Relaxation rate of a birth–death process with stimulated and spontaneous emission

A count n = 0, 1, 2, … rises by one at rate b(n) = 3n/(n + 4) + (n + 1) (saturating self-activation + stimulated and spontaneous emission) and falls by one at rate d(n) = 0.1n(n − 1) + 4n/(n² + 1) (pairwise competition + substrate-inhibited removal). Bound the generator's gap Δ, with no cut-off on n.

Bounds are rounded outwards (lower ones down, upper ones up), and the constant B in Hardy's inequality is rounded up. Percentages come from the printed bounds.

For any observable f, the differences f(n+1) − f(n) decay under a tridiagonal matrix whose row n is −d(n), a(n) = b(n) + d(n+1), −b(n+1). Constants drop out, so its lowest level is Δ. A positive trial vector with successive ratios v(n) gives Chen's Barta-type bound Δ ≥ inf κ(n), κ = a(n) − d(n)/v(n−1) − b(n+1)v(n).
With v = 1, κ = (n⁷ + 6n⁶ − 14n⁵ − 216n⁴ − 585n³ − 1082n² − 590n + 80)/[5(n + 5)(n + 4)(n² + 1)(n² + 2n + 2)], and runs 0.4, −1.6, −9/7, −0.873, −0.539, −0.254, …. Its least value is at n = 1, and gives no bound.

From π(n+1)/π(n) = b(n)/d(n+1), the equilibrium π runs 0.00090, 0.00045, 0.00065, 0.0014, 0.0036, 0.0084, 0.018, 0.033, 0.053, 0.076, 0.098, 0.114, 0.119, 0.114, 0.101, 0.082, 0.062, 0.044, 0.029, 0.018, 0.011, 0.0060, …, with median 12 and peaks at 0 and 12. Hardy's inequality gives Δ ≥ 1/(4B), where B is the largest product of a tail's probability and the resistance Σ1/(πb) between it and the median. From the unrounded π, the largest on each side are 0.000903 × 2545 for n ≤ 0 and 0.259 × 1.66 for n ≥ 15. So Δ ≥ 1/(4 × 2.3) ≥ 0.108.

To force κ ≥ x, take p(n) = b(n+1)v(n) from the pivots p(n) = a(n) − x − b(n)d(n)/p(n−1). Long values of b, d and a are shown to five digits, but used unrounded:
n | b | d | a | p at x = 0.347, rounded down | at 0.348, up
0 | 1 | 0 | 3 | 2.653 | 2.652
1 | 2.6 | 2 | 4.4 | 2.0929 | 2.0913
2 | 4 | 1.8 | 5.8 | 2.0127 | 2.0092
3 | 37/7 | 1.8 | 4419/595 | 2.3527 | 2.3436
4 | 6.5 | 182/85 | 241/26 | 3.0066 | 2.9827
5 | 23/3 | 36/13 | 1256/111 | 3.9069 | 3.8494
6 | 8.8 | 135/37 | 13.56 | 4.9946 | 4.871
7 | 109/11 | 4.76 | 16.001 | 6.2107 | 5.9702
8 | 11 | 396/65 | 3821/205 | 7.5017 | 7.0661
9 | 157/13 | 1566/205 | 21.473 | 8.8279 | 8.0689
10 | 92/7 | 949/101 | 24.504 | 10.167 | 8.851
11 | 14.2 | 693/61 | 4021/145 | 11.516 | 9.1567
12 | 15.25 | 1962/145 | 31.156 | 12.89 | 8.2727
13 | 277/17 | 1352/85 | 34.778 | 14.324 | 3.1018
14 | 52/3 | 18.484 | 38.599 | 15.884 | −65.042
15 | 349/19 | 2403/113 | 42.617 | 17.678 | –
16 | 19.4 | 6232/257 | 6791/145 | 19.876 | –
17 | 143/7 | 3978/145 | 51.250 | 22.705 | –
18 | 236/11 | 30.822 | 55.864 | – | –
As p(17) ≥ b(18), continue with v = 1. Then κ(18 + j) − 0.347 ≥ (200j⁷ + 26053j⁶ + 1446307j⁵ + 44316623j⁴ + 808611153j³ + 8773956910j² + 52329210126j + 132021133700)/[1000(j + 23)(j + 22)(j² + 38j + 362)(j² + 36j + 325)] ≥ 0, so Δ ≥ 0.347. The pivot −65.042 shows that a finite block has a level at or below 0.348, so Δ ≤ 0.348.

The same two tests, with x optimized:
pivots kept | tail v | Δ ≥ | Δ ≤ | width over the best upper bound | seconds
3 | 1 | none | 0.713 | – | 0.4
7 | 1 | none | 0.365 | – | 0.3
10 | 1 | 0.285 | 0.3513 | 19% | 0.3
14 | 1 | 0.3456 | 0.34803 | 0.70% | 0.3
17 | 1 | 0.34701 | 0.34741 | 0.12% | 0.3
21 | 1 | 0.347168 | 0.347199 | 0.0089% | 0.3
24 | 1 | 0.347175 | 0.347179 | 0.0012% | 0.3

So 0.347175 ≤ Δ ≤ 0.347179, a width of 0.0012% of the upper bound. Hardy reaches 31% of that bound. The test function n has ⟨b⟩/Var n ≈ 15.63/11.54, about 3.90 times that bound (uncertified).